Certifying the spin gap of a C₁₁H₁₁ radical with one hexagon in the Pariser–Parr–Pople model

The molecule is C₁₁H₁₁, with the SMILES [CH2]C1=CC(=C)C(=C)C(=C)C1=C. Its 11 carbons, numbered in that order, have one π orbital each, and the 11 bonds are 1–2–3–4–5, 6–7, 8–9, 10–11, 2–10, 4–6, 6–8 and 8–10. The Hamiltonian is H = −t Σ hᵢⱼ + U Σ nᵢ↑nᵢ↓ + Σ Vᵢⱼ(nᵢ − 1)(nⱼ − 1), where hᵢⱼ = Σσ (c†ᵢσ cⱼσ + h.c.) hops along a bond. Here t = 2.4 eV and U = 8 eV. The geometry is idealized as flat, with bonds of 1.4 Å, regular rings and radial bonds from the rings. The last sum has each pair of atoms once. At r Å apart, Vᵢⱼ is the screened form U/(2√(1 + 0.6117r²)) rounded to 0.01 eV, which at the shortest distances gives 2.70 eV at 1.40 Å, 1.87 eV at 2.42 Å and 1.66 eV at 2.80 Å.

For 11 π electrons in this finite lattice model, E(S) is the lowest energy with total spin S. Which spin lies lowest, and by how much?

Bounds are rounded outwards (lower ones down, upper ones up). Gaps and percentages come from the rounded numbers.

The Hückel levels are ±5.676, ±3.883, ±3.526, ±1.483, ±1.196 and 0 eV, so 11 free electrons leave an open shell, with one in the orbital at 0 eV. That level is spanned by |1⟩ − |3⟩ + |5⟩. Atoms 1, 3, 5, 6, 9 and 10 form one sublattice, against five in the other, so Ovchinnikov's rule suggests S = 1/2. The table has the first four of the six possible spins.

S | multiplets | free electrons | E(S) ≤ (Lanczos vector)
1/2 | 104,544 | −31.53 | −19.930
3/2 | 81,675 | −29.14 | −18.531
5/2 | 24,200 | −26.17 | −16.884
7/2 | 2,904 | −19.12 | −12.379

The trial states suggest Δ = E(3/2) − E(1/2) ≈ 1.399 eV, but a positive lower bound on Δ needs a lower bound on E(3/2) above −19.930 eV. We minimize ⟨H⟩ over moments for which ⟨A†B⟩ is a positive semidefinite matrix, and verify the dual solution in interval arithmetic. The sector enters as ⟨A†Z⟩ = 0 for Z = Σnᵢ − 11 and the total Sᶻ − S and S⁺, which annihilate a multiplet's top state. Moments are averaged over particle–hole conjugation and the symmetry (1↔5, 2↔4, 6↔10, 7↔11). Rung 0 draws A and B from 1, cᵢσ, nᵢ, nᵢ↑nᵢ↓, cᵢ↑cᵢ↓ and the spins Sᵢ, and each later rung adds a family, all together with adjoints, spin-rotated images and i ↔ j.

rung | added | moments | seconds | E(1/2) ≥ | E(3/2) ≥ | Δ ≥ | Δ ≤
0 | – | 258 and 258 | 0.3 | −31.530 | −29.138 | −9.208 | 12.999
1 | nᵢ↓cᵢ↑ on the 11 atoms | 347 and 347 | 0.5 | −22.252 | −21.010 | −1.080 | 3.721
2 | c†ᵢσ cⱼσ′ and cᵢσ cⱼσ′ on the 11 bonds | 822 and 822 | 2.3 | −21.330 | −20.027 | −0.097 | 2.799
3 | Sᶻᵢcⱼ↑ + S⁻ᵢcⱼ↓ on the 11 bonds | 1105 and 1105 | 3.9 | −20.537 | −19.354 | 0.576 | 2.006
4 | nᵢcⱼ↑ on the 11 bonds | 1551 and 1551 | 11 | −20.431 | −19.243 | 0.687 | 1.900
5 | c†ⱼ↓cᵢ↑cᵢ↓ on the 11 bonds | 2153 and 2153 | 25 | −20.354 | −19.169 | 0.761 | 1.823
6 | Sᶻᵢcₖ↑ + S⁻ᵢcₖ↓ on the 16 pairs i, k two bonds apart | 3437 and 3437 | 72 | −20.249 | −19.050 | 0.880 | 1.718

Rung 3 is the first to prove Δ > 0, and the last bracket is 60% as wide as the expected gap. For the other spins, rung 1 without the condition on S⁺ gives E(S) ≥ −18.717 eV for all S ≥ 5/2. So the ground state is a doublet, as the sublattice count suggested, and these bounds put every other spin at least 0.880 eV higher. The differences of each rung's two lower bounds, 1.242, 1.303, 1.183, 1.188, 1.185 and 1.199 eV from rung 1 on, are only estimates. At rung 5, a rotation-invariant mixture with only ⟨S²⟩ ≥ 15/4 has 1043 moments and gives E(3/2) ≥ −20.433 eV, a loss of 1.264 eV. Keeping Sᶻ = 3/2 but dropping the condition on S⁺ gives −19.172 eV, a loss of 0.003 eV.

Some uncertified moments at rung 6, beside the symmetry-averaged trial states', are:

moment | S = 1/2, optimum | S = 1/2, trial | S = 3/2, optimum | S = 3/2, trial
⟨Sᶻ₁⟩ | 0.202 | 0.219 | 0.273 | 0.262
⟨Sᶻ₂⟩ | −0.050 | −0.066 | −0.025 | −0.049
⟨Sᶻ₃⟩ | 0.184 | 0.218 | 0.193 | 0.216
⟨Sᶻ₆⟩ | 0.020 | 0.024 | 0.046 | 0.053
⟨Sᶻ₇⟩ | −0.023 | −0.044 | 0.207 | 0.204
⟨Sᶻ₈⟩ | −0.010 | −0.014 | 0.026 | 0.027
⟨Sᶻ₉⟩ | 0.030 | 0.028 | 0.278 | 0.316
⟨h₁₂⟩ | 1.266 | 1.306 | 1.120 | 1.185
⟨h₂₃⟩ | 1.026 | 1.003 | 1.032 | 1.011
⟨h₂,₁₀⟩ | 0.743 | 0.695 | 0.864 | 0.814
⟨h₆₇⟩ | 1.449 | 1.501 | 1.083 | 1.077
⟨h₆₈⟩ | 0.767 | 0.717 | 0.954 | 0.961
⟨h₈₉⟩ | 1.442 | 1.491 | 1.012 | 0.955
electrons per orbital at −1.483 | 1.780 | 1.791 | 1.538 | 1.567
electrons per orbital at −1.196 | 1.755 | 1.786 | 1.292 | 1.237
electrons per orbital at 0.000 | 1.000 | 1.000 | 1.000 | 1.000
electrons per orbital at 1.196 | 0.245 | 0.214 | 0.708 | 0.763
electrons per orbital at 1.483 | 0.220 | 0.209 | 0.462 | 0.433

For the plain Hubbard model on the same graph, in units of t, the first rungs give these lower bounds on Δ.

model | E(1/2) ≤ | E(3/2) ≤ | difference | rung 1 | rung 2 | rung 3 | rung 4 | rung 5
Hubbard, U = 1t | −10.714 | −9.937 | 0.777 | 0.508 | 0.527 | 0.649 | 0.675 | 0.695
Hubbard, U = 2t | −8.763 | −8.160 | 0.603 | 0.052 | 0.103 | 0.365 | 0.391 | 0.421
Hubbard, U = 4t | −6.060 | −5.659 | 0.401 | −0.496 | −0.387 | 0.042 | 0.064 | 0.091